Bounds from closed walks for the Hubbard model on a chain with four-rings and six sites per cell at n = 1

Spin-½ electrons move on an infinite one-dimensional lattice with sites A, B, C, D, E and F in each cell. Each cell's bonds, with the far end's cell offset in brackets, are of four types:
  α: A–B, C–D
  β: A–D
  γ: A–F, D–E, A–E(1), F–D(1)
  δ: B–C
Coordination numbers are 4 for A and D, and 2 for B, C, E and F.

  H = −Σ_bonds t T_ij + Σ_sites U d_i,

with T_ij = Σ_σ (c†_iσ c_jσ + h.c.), n_i = n_i↑ + n_i↓ and d_i = n_i↑ n_i↓. Here t = 1 and U = 6. There is n = 1 electron per site, and e is the ground-state energy per site. What do closed walks prove about e and ⟨d⟩?

Bounds are rounded outwards (lower ones down, upper ones up). Gaps come from the printed bounds, as does the percentage after “at least”, which is rounded down.

The Langer–Mattis bound. The lattice is bipartite, so averaging over particle–hole conjugation makes every ⟨n_iσ⟩ = ½. Then b_iσ = (2n_i,−σ − 1)c_iσ has {b, b†} = 1 and ⟨{c, b†}⟩ = 0, so c and b obey Pauli's principle as two orbitals would. Since d = (c†b + b†c)/4 + n_σ/2, H is quadratic in them apart from U/4 per site, and a level ε of the hopping matrix gives the block [[ε, 0.75], [0.75, 0]] for each spin. Filling the negative levels gives
  e ≥ 1.5 − avg √(ε² + 2.25),
where avg is the mean over that matrix's spectrum. The Fermi sea in a staggered magnetic field ±Δ has ⟨d_i⟩ = ¼ − m_i², m_i being its staggered shift of ⟨n_i↑⟩. With |U|m² ≥ 2Δm − Δ²/|U|,
  e ≤ 1.5 + Δ²/6 − avg √(ε² + Δ²).

At wave number k the levels solve ε⁶ − 8ε⁴ + (4 cos k)ε³ + 8ε² = 0. Let w count the walks of j steps to each site. Then Σw², averaged over the start, is M_2j = avg ε^2j.
  From A (and likewise D), by j:
    1: 1 on B, D, F, E(1). Σw² = 4.
    2: 4 on A; 2 on C, D(1); 1 on F(−1), E. Σw² = 26.
    3: 8 on D; 6 on B, F, E(1); 2 on A(−1), A(1), C(1). Σw² = 184.
    4: 26 on A; 16 on D(1); 14 on C; 10 on F(−1), E; 4 on B(1); 2 on B(−1), D(−1), F(1), E(2). Σw² = 1360.
    5: 60 on D; 42 on F, E(1); 40 on B; 24 on A(−1), A(1); 20 on C(1); 4 on C(−1), D(2); 2 on F(−2), E(−1). Σw² = 10320.
    6: 184 on A; 128 on D(1); 100 on C; 84 on F(−1), E; 44 on B(1); 32 on D(−1); 28 on B(−1), F(1), E(2); 4 on A(−2), A(2), C(2). Σw² = 79712.
  From B (and likewise C), by j:
    1: 1 on A, C. Σw² = 2.
    2: 2 on B, D; 1 on F, E(1). Σw² = 10.
    3: 6 on A; 4 on C; 2 on F(−1), E, D(1). Σw² = 64.
    4: 14 on D; 10 on B; 8 on F, E(1); 4 on A(−1); 2 on A(1), C(1). Σw² = 448.
    5: 40 on A; 24 on C; 20 on D(1); 18 on F(−1), E; 4 on B(−1), D(−1), B(1); 2 on F(1), E(2). Σw² = 3280.
    6: 100 on D; 64 on B; 60 on F, E(1); 44 on A(−1); 28 on A(1); 24 on C(1); 8 on C(−1); 4 on F(−2), E(−1), D(2). Σw² = 24704.
  From E (and likewise F), by j:
    1: 1 on A(−1), D. Σw² = 2.
    2: 2 on F(−1), E; 1 on B(−1), D(−1), A, C. Σw² = 12.
    3: 6 on A(−1), D; 2 on C(−1), B; 1 on F(−2), E(−1), F, E(1). Σw² = 84.
    4: 12 on F(−1), E; 10 on D(−1), A; 8 on B(−1), C; 2 on A(−2), D(1). Σw² = 624.
    5: 42 on A(−1), D; 18 on C(−1), B; 12 on F(−2), E(−1), F, E(1); 2 on B(−2), D(−2), A(1), C(1). Σw² = 4768.
    6: 84 on D(−1), F(−1), A, E; 60 on B(−1), C; 28 on A(−2), D(1); 4 on C(−2), B(1); 2 on F(−3), E(−2), F(1), E(2). Σw² = 37040.
So M_2 = (2 × 4 + 2 × 2 + 2 × 2)/6 = 8/3, M_4 = (2 × 26 + 2 × 10 + 2 × 12)/6 = 16, M_6 = (2 × 184 + 2 × 64 + 2 × 84)/6 = 332/3, M_8 = (2 × 1360 + 2 × 448 + 2 × 624)/6 = 2432/3, M_10 = 18368/3 and M_12 = 47152.

In x = ε², the square root has negative even derivatives and positive odd ones. So Gauss's quadrature overestimates its mean, and Radau's, with an extra node at x = 0, underestimates it.
  One Gauss node, at M_2: e ≥ 1.5 − √(8/3 + 2.25) ≥ −0.7174.
  One Radau node, at M_4/M_2 = 6 with weight M_2²/M_4 = 4/9, and Δ = 2.6: 1.5 + 169/150 − (5/9) × 2.6 − (4/9)√(6 + 6.76) gives e ≤ −0.4053.
More nodes are zeros of the orthogonal polynomials P_(j+1) = εP_j − a_j P_(j−1), with a_j = 8/3, 10/3, 1.65, 2.35, 950/517, 134128/49115. Each sum is of weight × square root, and its bound is certified from unrounded values.
  Gauss, to M_6: 20x² − 153x + 88 = 0 at 0.62647 and 7.02353; 0.68107 × 1.69602 + 0.31893 × 3.04525 ≈ 2.12633, so e ≥ −0.6264.
  Radau, to M_8, Δ = 2.6: 2x² − 20x + 37 = 0 at 2.45049 and 7.54951; 0.42342 × 2.60000 + 0.33069 × 3.03488 + 0.24589 × 3.78279 ≈ 3.03465, so e ≤ −0.4079.
  Gauss, to M_10: 517x³ − 6120x² + 16832x − 4180 = 0 at 0.27524, 3.76944 and 7.79285; 0.55360 × 1.58910 + 0.23971 × 2.45345 + 0.20669 × 3.16905 ≈ 2.12285, so e ≥ −0.6229.
  Radau, to M_12, Δ = 2.6: 1045x³ − 15224x² + 62560x − 61244 = 0 at 1.42447, 5.14090 and 8.00305; 0.36501 × 2.60000 + 0.28937 × 2.86085 + 0.17873 × 3.44977 + 0.16689 × 3.84227 ≈ 3.03468, so e ≤ −0.4080.
Walks of 16, 24 or 32 steps give −0.6226 ≤ e ≤ −0.4080, in <0.1 s. By Radau's rule the lower formula is at most −0.6225.

Anderson's bound instead spreads one cell of H − μN over equivalent terms of an operator h on the sites A0 B0 C0 D0 F0 E1, numbered from 1, and takes its lowest level over all particle numbers. Sites are named by position, so B1 is site B of cell 1. The best weights, at μ = 3, round to
  h = −1.59 T_12 − 0.41 T_34 − T_14 − 4(T_15 + T_16)/2 − T_23 + 12.2 d_1 − 0.2 d_4 + 7.74 d_2 + 4.26 d_3 + 12(d_5 + d_6)/2 − 6.1 n_1 + 0.1 n_4 − 3.87 n_2 − 2.13 n_3 − 6(n_5 + n_6)/2.
With 0, 1, 2, … electrons the lowest levels are about 0.00, −8.32, −13.79, −17.25, −19.62, −21.601, −21.603, −21.601, −19.62, −17.25, −13.79, −8.32, 0.00. The proved minimum gives e ≥ [−21.6031 + 3 × 6]/6 ≥ −0.6006. A separate certificate, not shown, has less rounded coefficients, and its own minimum over all particle numbers gives −0.6005.
Below, U varies, and the best bounds' gap is relative to |upper bound|.
U | Langer–Mattis | cluster | upper bound | gap
1.5 | −1.0145 | −1.1401 | −0.9206 | 10%
3 | −0.8478 | −0.9048 | −0.6763 | 25%
6 | −0.6226 | −0.6005 | −0.4080 | 47%
12 | −0.3896 | −0.3322 | −0.2172 | 53%
24 | −0.2138 | −0.1695 | −0.1104 | 54%
The cluster is better at U = 6, 12 and 24. At large U the two formulas tend to −(16/3)/|U| and −(8/3)/|U|.

At U = 6, a matrix-product state of bond dimension 100 improves the upper bound to −0.4827, so at least 34% of the gap between the two 32-step bounds lies on the upper side. Thus −0.6005 ≤ e ≤ −0.4827. The lower bound comes from the separate certificate for the cluster. Since e is concave in U with slope ⟨d⟩, the chord to U = 12 gives ⟨d⟩ ≥ (−0.3322 + 0.4827)/6 ≥ 0.025, and that to U = 1.5 gives ⟨d⟩ ≤ (−0.4827 + 1.0145)/4.5 ≤ 0.119. Uncertified, the lower formula's slope is 0.058, and the best trial state has 0.060.